Exact dimer ground states of a spin-(1, 1, ½, ½) chain with two dimers per cell

Each cell n ∈ ℤ has spins aₙ, bₙ, cₙ and dₙ of lengths 1, 1, ½ and ½ (ħ = 1), in that order. With Tₙ = aₙ + bₙ and Uₙ = cₙ + dₙ,

H = D + λV, D = Σₙ [0.5 Tₙ² + 0.5 Uₙ²], V = Σₙ [dₙ·Tₙ₊₁ + cₙ·Tₙ + aₙ·Uₙ + aₙ₊₁·Uₙ].

Singlets on these dimers have energy 0. Bracket the range −λ₋ ≤ λ ≤ λ₊ in which no state is lower.

Bounds are rounded outwards (lower ones down, upper ones up), but values after ≈ are rounded to the nearest. Percentages come from the printed bounds.

If C is a spin, or a sum of spins, outside a dimer of total spin T, and has length at most ℓ, then −r T²/2 ≤ C·T ≤ ℓ T²/2, with r = 1 for ℓ = ½ and ℓ + 1 otherwise, the triplet being the worst case. H ≥ 0 as long as each dimer's term in D pays for its terms in λV.

For λ > 0, the terms of V, grouped by dimer, obey (dₙ₋₁ + cₙ)·Tₙ ≥ −2 Tₙ²/2 and (aₙ + aₙ₊₁)·Uₙ ≥ −3 Uₙ²/2, so λ₊ ≥ 1/3. H is also the sum of the translates of

0.5 T₂² + 0.25 U₁² + 0.25 U₂² + λ[d₁·T₂ + c₂·T₂ + a₂·U₂ + a₂·U₁],

which on c₁…d₂ first turns negative at |λ| = 0.5657 for total spin 0, 0.4601 for 1, 0.5297 for 2 and 2.9195 for 3 (and no sooner for any other), so λ₊ ≥ 0.46.

Any state with ⟨λV⟩ < 0 wins once |λ| > ⟨D⟩/|⟨V⟩|. Trial states that gained little or nothing are left out. As a product state that repeats every two cells, couple b₁ + c₁ (spin 3/2) with a₁ to total spin ½, pointing up, so that ⟨a₁·b₁⟩ = −5/3, ⟨a₁·c₁⟩ = −5/6, ⟨bᶻ₁⟩ = 5/9, ⟨cᶻ₁⟩ = 5/18 and ⟨aᶻ₁⟩ = −1/3; couple d₁ + b₂ (spin 3/2) with a₂ to total spin ½, pointing up, so that ⟨d₁·a₂⟩ = −5/6, ⟨a₂·b₂⟩ = −5/3, ⟨dᶻ₁⟩ = 5/18, ⟨bᶻ₂⟩ = 5/9 and ⟨aᶻ₂⟩ = −1/3; couple c₂ with d₂ to a singlet, so that ⟨c₂·d₂⟩ = −3/4. Per cell this has ⟨D⟩ = 121/162 and ⟨V⟩ = −34/27, so λ₊ ≤ 121/204 ≈ 0.5931. The best state of a finite run, with singlets elsewhere, gives λ₊ ≤ 0.5555 on a₁…b₂ (total spin 1), 0.5358 on a₁…d₂ (1) and 0.5214 on c₁…d₃ (1). Matrix-product states of bond dimension χ give λ₊ ≤ 1.0718/2.1212 ≤ 0.5053 (χ = 8), 0.7247/1.4591 ≤ 0.4967 (χ = 16) and 0.6984/1.4090 ≤ 0.4957 (χ = 32). Sharing each term among its copies in a cluster, equally or optimally, gives these lower bounds on λ₊:

best cluster tried of each length | equal shares | optimized | short of 0.4957 by | time
c₁…d₂ | 0.460 | 0.460 | 7.2% | 0.04 s
b₁…d₂ | 0.460 | 0.460 | 7.2% | 0.05 s
a₁…d₂ | 0.344 | 0.466 | 6.0% | 0.1 s
c₁…c₃ | 0.365 | 0.466 | 6.0% | 0.6 s
c₁…d₃ | 0.426 | 0.478 | 3.6% | 3 s

So 0.478 ≤ λ₊ ≤ 0.4957. The lower bound comes from the row c₁…d₃, and the upper from the state with χ = 32, by separate certificates that are not printed.

For λ < 0, the terms of −V, grouped by dimer, obey −(dₙ₋₁ + cₙ)·Tₙ ≥ −Tₙ²/2 and −(aₙ + aₙ₊₁)·Uₙ ≥ −2 Uₙ²/2, so λ₋ ≥ 1/2. H is also the sum of the translates of

0.5 T₂² + 0.25 U₁² + 0.25 U₂² + λ[d₁·T₂ + c₂·T₂ + a₂·U₂ + a₂·U₁],

which on c₁…d₂ first turns negative at |λ| = 0.7491 for total spin 1, 0.7025 for 2, 0.8047 for 3 and 1.0000 for 4 (and no sooner for any other), so λ₋ ≥ 0.702.

As a product state that repeats every cell, couple c₁ + a₂ (spin 3/2) with b₂ to total spin ½, pointing up, so that ⟨c₁·b₂⟩ = −5/6, ⟨a₂·b₂⟩ = −5/3, ⟨cᶻ₁⟩ = 5/18, ⟨aᶻ₂⟩ = 5/9 and ⟨bᶻ₂⟩ = −1/3; point d₁ up. Per cell this has ⟨D⟩ = 11/9 and ⟨V⟩ = 112/81, so λ₋ ≤ 99/112 ≈ 0.8839. Finite runs give λ₋ ≤ 0.8640 on a₁…b₂ (total spin 1), 0.8382 on a₁…d₂ (1) and 0.8169 on c₁…d₃ (1). Matrix-product states give λ₋ ≤ 1.7472/2.2893 ≤ 0.7633 (χ = 4), 1.3398/1.8569 ≤ 0.7216 (χ = 8) and 1.3235/1.8387 ≤ 0.7199 (χ = 16). Clusters give these lower bounds on λ₋:

best cluster tried of each length | equal shares | optimized | short of 0.7199 by | time
c₁…d₂ | 0.702 | 0.702 | 2.5% | 0.02 s
b₁…d₂ | 0.702 | 0.702 | 2.5% | 0.03 s
a₁…d₂ | 0.549 | 0.708 | 1.7% | 0.1 s
c₁…c₃ | 0.554 | 0.708 | 1.7% | 0.5 s
c₁…d₃ | 0.641 | 0.7146 | 0.74% | 4 s

So 0.7146 ≤ λ₋ ≤ 0.7199. The lower bound comes from the row c₁…d₃, and the upper from the state with χ = 16, by separate certificates that are not printed.